Moment hierarchy for the spin-2 Heisenberg model on an eight-coordinated tetragonal net, J = (1, 0.2, 0.4)

Spins 2 sit on an infinite eight-coordinated tetragonal net. Its 3D cell has four sites (A1 to A4), and A1(0,0,1) is A1 shifted by (0,0,1) cells. Each cell's 16 bonds form three symmetry classes:
class 1, J₁ = 1: A1–A2, A1–A4, A2–A3, A3–A4 (making squares)
class 2, J₂ = 0.2: A1–A1(0,0,1), A2–A2(0,0,1), A3–A3(0,0,1), A4–A4(0,0,1) (making chains)
class 3, J₃ = 0.4: A1–A2(1,0,−1), A1–A2(0,−1,−1), A1–A4(0,1,0), A1–A4(1,0,−1), A2–A3(1,0,0), A2–A3(0,1,1), A3–A4(−1,0,0), A3–A4(0,1,0) (making sheets)
H = Σ J Sᵢ·Sⱼ counts each bond once, with ħ = 1. Bound the ground-state energy per site, e.

Bounds and proved ranges are rounded outwards (lower ends down, upper ends up), and a tiny safety margin can shift even round values. Gaps and percentages come from the printed numbers.

Let c₁, c₂, c₃ be the means of ⟨S·S⟩ over each class. Then e = c₁ + 0.2 c₂ + 0.8 c₃. Squares give a first bound. Their four-spin terms cancel by S×S = iS, and an unbonded pair is given its extreme S·S.
Let S be A1's spin, and L₁ the sum over A2, A4, L₂ the sum over A1(0,0,1), A1(0,0,−1) and L₃ the sum over A2(1,0,−1), A2(0,−1,−1), A4(0,1,0), A4(1,0,−1). For U = −8.54 S − 2L₁ − 0.38 L₂ − 0.77 L₃ + iS×(L₁ + 0.19 L₂ + 0.39 L₃) and V = 17.07 + S·(L₁ + 0.19 L₂ + 0.39 L₃),
  0 ≤ U†·U + V² = 728.9745 + 80.38 S·L₁ + 16.0417 S·L₂ + 32.3747 S·L₃ + 10L₁² + 3.8 L₁·L₂ + 7.76 L₁·L₃ + 0.361 L₂² + 1.4744 L₂·L₃ + 1.5055 L₃².
On average S·L₁ = 2c₁, S·L₂ = 2c₂, S·L₃ = 4c₃, L₁² ≤ 20, L₁·L₂ ≤ 16, L₁·L₃ ≤ 32, L₂² ≤ 20, L₂·L₃ ≤ 32 and L₃² ≤ 72, so 160.76 c₁ + 32.0834 c₂ + 129.4988 c₃ ≥ −1400.8913.
Multiplying by 0.006178 gives e ≥ −8.65471 + R, with the remainder R = 0.00683 c₁ + 0.00179 c₂ − 0.00005 c₃ (rounded away from zero). Since c₁ ≥ −6, c₂ ≥ −6 and c₃ ≤ 4, R ≥ −0.05192. So e ≥ −8.7067.

Any state bounds e from above. These repeat a unit along the given cell vectors, perhaps with commuting or disjoint gates on top, so that interval arithmetic can evaluate them on the infinite lattice.
optimized unit | repeated by | e ≤
20 unentangled spins | (1,1,0) (1,0,−3) (1,−1,−1) | −6.4910
four spins with 16 commuting gates exp(−iθSᶻSᶻ), one a bond, in local axes | (1,0,0) (0,1,0) (0,0,1) | −6.8268
five 4-site clusters | (1,1,0) (1,0,−3) (1,−1,−1) | −6.8024
five 4-site clusters joined by ten 2-site gates | (1,1,0) (1,0,−3) (1,−1,−1) | −6.8274

The matrix ⟨P†Q⟩ over any list of operators is positive semidefinite in every state. A ground state averaged over symmetries keeps its energy, so entries can be equated under translations and 8 point operations, and many vanish or coincide by spin symmetries and time reversal. Optimizing over the remaining entries, or moments, is a semidefinite program, whose dual certificate is verified in interval arithmetic. The list is centred on A1, with 1 included, and reach is the sum of an operator's sites' distances from the centre, in bonds. For example, with A1, A2, A1(0,0,1) as sites 0 to 2, the matrix's real part, summed over components, includes
P \ Q | S₀ | S₁ | S₂ | iS₀×S₁ | iS₀×S₂
S₀ | 6 | c₁ | c₂ | −c₁ | −c₂
S₁ | c₁ | 6 | ⟨S₁·S₂⟩ | c₁ | 0
S₂ | c₂ | ⟨S₁·S₂⟩ | 6 | 0 | c₂
iS₀×S₁ | −c₁ | c₁ | 0 | 36 − c₁ − ⟨(S₀·S₁)²⟩ | 6⟨S₁·S₂⟩ − Re⟨(S₀·S₁)(S₀·S₂)⟩
iS₀×S₂ | −c₂ | 0 | c₂ | 6⟨S₁·S₂⟩ − Re⟨(S₀·S₁)(S₀·S₂)⟩ | 36 − c₂ − ⟨(S₀·S₂)²⟩

rung | operators added (how many) | moments | e ≥ | relative gap to −6.8274 | uncertified c₁, c₂, c₃ | seconds
1 | Sᵢ to reach 1 (9) | 16 | −12.0001 | 76% | −6.00, −6.00, −6.00 | <0.1
2 | Sᵢ·Sⱼ on bonds to reach 1 (8) | 35 | −12.0001 | 76% | −6.00, −6.00, −6.00 | <0.1
3 | Sᵢ×Sⱼ on bonds to reach 1 (8) | 35 | −9.0415 | 32% | −4.75, −4.16, −4.33 | <0.1
4 | rank-2 SᵢSⱼ on bonds to reach 1 (8) | 35 | −9.0415 | 32% | −4.75, −4.16, −4.33 | <0.1
5 | three-spin products to reach 2 (112) | 849 | −8.6659 | 27% | −4.62, −3.87, −4.08 | 0.9
6 | Sᵢ to reach 2 (43); products of spins two steps apart to reach 3 (288) | 4453 | −7.2912 | 6.8% | −4.28, −0.98, −3.53 | 21
Rank 2 is the symmetric traceless part of the tensor product, and pairs two steps apart get all three products. Three-spin products live on connected triples, as Sᵢ(Sⱼ·Sₖ) and Sᵢ·(Sⱼ×Sₖ). The levels of a four-arm star require 2c₁ + 2c₃ ≥ −18, but rungs 1, 2, 3 and 4 have −24.00, −24.00, −18.16 and −18.16. Rung 5 has −17.40.

Starting from rung 5's −8.6659, each group of operators is either dropped or extended by one shell, and the extensions' gains were used to choose rung 6:
operators | e ≥ if dropped | next reach (how many) | moments | e ≥ if extended
Sᵢ | −8.9924 | 2 (43) | 2103 | −7.4185
Sᵢ·Sⱼ on bonds | −8.7382 | 3 (64) | 1425 | −8.6552
Sᵢ×Sⱼ on bonds | −11.3940 | 3 (64) | 1718 | −8.5424
rank-2 SᵢSⱼ on bonds | −8.6659 | 3 (64) | 2011 | −8.6659
products of spins two steps apart | absent | 2 (186) | 2432 | −7.3708
three-spin products | −9.0415 | not run | – | –
Dropping Sᵢ×Sⱼ on bonds costs most, 2.7281 or 148% of that rung's gap. Of the extensions that were run, that of products of spins two steps apart gains most, 1.2951 or 70% of that rung's gap.

Rung 6 raises the −8.7067 worked out above to −7.2912, with a separate certificate that isn't printed. So −7.2912 ≤ e ≤ −6.8274, which is 0.3364 to 0.8002 below the unentangled state's −6.4910. Minimizing and maximizing a mean under rung 5 and e ≤ −6.8274 bounds it too.
symmetry-averaged mean | rung 6, uncertified | best trial state | proved range
c₁ | −4.275 | −3.971 | −5.001 to −2.469
c₂ | −0.980 | −3.013 | ≥ −4.965
c₃ | −3.525 | −2.817 | −4.501 to −1.479
S·S on A1–A3(1,0,0) (2 steps) | 2.382 | not run | ≥ −0.399
S·S on A1–A3 (2 steps) | 3.974 | not run | ≥ −0.285
S·S on A1–A4(1,1,0) (3 steps) | −3.488 | not run | not run
S·S on A1–A3(0,0,1) (3 steps) | −0.904 | not run | not run

At other values of the spin S, rung 5 and a state with commuting gates, its repeating unit and angles chosen afresh for each row, give these bounds, beside the rung's uncertified means, all divided by S²:
S | e/S² ≥ | e/S² ≤ | relative gap | c₁ | c₂ | c₃ | S·S on A1–A3(1,0,0)
1/2 | −2.7061 | −2.0750 | 30% | −1.72 | −0.84 | −1.02 | 0.95
1 | −2.3399 | −1.8207 | 29% | −1.33 | −0.93 | −1.03 | 0.98
3/2 | −2.2235 | −1.7438 | 28% | −1.21 | −0.96 | −1.03 | 0.99
5/2 | −2.1327 | −1.6847 | 27% | −1.12 | −0.98 | −1.02 | 0.99
3 | −2.1103 | −1.6703 | 26% | −1.10 | −0.98 | −1.02 | 0.99